Free energy of the Ising model with four-spin terms on the square lattice with two types of bond

The infinite square lattice has a site at each integer (x,y). Sites that differ by (1,0) share a bond of type 1, and those that differ by (0,1) share a bond of type 2. Each site has a spin + or −, and δᵢⱼ is 1 for equal spins and 0 otherwise. Likewise tᵢⱼₖₗ = 1 marks four spins whose product is +. The Boltzmann weight has a factor (3/2)^δᵢⱼ for each bond of type 1, (1/5)^δᵢⱼ for each bond of type 2 and (1/3)^(tᵢⱼₖₗ) for each set of four sites that form a ring of bonds. Bound κ = lim Z^(1/N), where Z sums these weights on a rectangle of N sites with free boundaries. The free energy per site is −kT ln κ.

Bounds are rounded outwards (lower ones down, upper ones up). Gaps and percentages come from the printed numbers.

Let λₙ and μₙ be the growth factors of Z per row on an open strip and on a cylinder, with rows of n sites along y. Building Z column by column instead uses a matrix S that is symmetric, because the weights are mirror symmetric. Rayleigh's principle for S, with half of a strip as trial vector, gives κ^(n−m) ≥ λₙ/λₘ for odd m < n, and tr Sⁿ gives κⁿ ≤ μₙ for even n (Calkin–Wilf).

Each growth factor is the top eigenvalue of a transfer matrix T. Rows equivalent under spatial symmetry or exchanging + with − form one class. Entry (i, j) sums the weights of all rows of class j that can follow one of class i.

Strip of 1, on + alone: λ₁ = 5/2.
Strip of 2, on ++, +−: 60T = [13 180; 36 65], so λ₂ = (39 + 2√1789)/60 ≈ 2.0599.
Cylinder of 2, joined both ways round, on ++, +−: 900T = [13 2700; 108 325], so μ₂ = (169 + 12√2194)/900 ≈ 0.81231.
Strip of 3, on +++, ++−, +−+: 360T = [7 180 1350; 18 305 450; 54 180 175] maps (57, 34, 21) to (34869, 20846, 12873), so 34869/57 ≤ 360λ₃ ≤ 20846/34. Numerically, λ₃ ≈ 1.7025.
Cylinder of 3, on +++, ++−: 5400T = [7 4050; 54 2875], so μ₃ = (1441 + 12√15799)/5400 ≈ 0.54617.
Strip of 4, on ++++, +++−, ++−+, ++−−, +−+−, +−−+: 54000T = [97 2340 35100 1080 243000 16200; 234 3725 54000 3510 87750 5850; 702 10800 18625 1170 29250 17550; 216 7020 11700 485 81000 48600; 1944 7020 11700 3240 12125 5400; 648 2340 35100 9720 27000 2425] maps (57, 35, 21, 34, 13, 21) to (4360449, 2660653, 1597719, 2593802, 983393, 1588341), so 1588341/21 ≤ 54000λ₄ ≤ 4360449/57. Numerically, λ₄ ≈ 1.4059.

Each eigenvalue lies between a Rayleigh quotient and the largest ratio (Tv)ᵢ/vᵢ of a positive vector (Collatz–Wielandt), and what follows uses those enclosures unrounded, or the exact values. The table skips some odd n, takes the best m, and gives the least gap so far in ln κ over the estimated entropy, Δ ≈ 0.555 per site.
n | m | κ ≥ | κ ≤ | gap/Δ | time
2 | 1 | 0.8239 | 0.9013 | 16% | <0.01 s
3 | 1 | 0.8252 | – | 16% | <0.01 s
4 | 3 | 0.8257 | 0.8303 | 1.0% | <0.01 s
5 | 3 | 0.8258 | – | 0.98% | <0.01 s
6 | 5 | 0.82593 | 0.82625 | 0.070% | <0.01 s
8 | 7 | 0.825944 | 0.825972 | 0.0061% | <0.01 s
10 | 9 | 0.8259451 | 0.8259482 | 0.00068% | 0.01 s
12 | 11 | 0.82594518 | 0.82594556 | 8.3×10⁻⁵% | 0.04 s
14 | 13 | 0.825945189 | 0.825945240 | 1.1×10⁻⁵% | 0.2 s
16 | 15 | 0.8259451897 | 0.8259451968 | 1.5×10⁻⁶% | 0.7 s

Parity matters here: λ₃/λ₂ = 0.82649 exceeds κ and μ₃^(1/3) = 0.8174 is below κ. In ln κ, the row n = 4 lies 0.053% of Δ below the best lower bound and 0.95% above the best upper one, whereas the naive λ₄^(1/4) = 1.089 lies 50% above the upper. Strips and cylinders with rows along x give 0.825924 ≤ κ ≤ 0.825951 up to n = 10.

Altogether −0.1912268640 ≤ ln κ ≤ −0.1912268553. Averaging each interaction independently, like Pauling, gives κ ≈ 2 × 3/5 × 5/4 × 2/3 = 1.0000, whose logarithm lies 34% of Δ above the upper bound.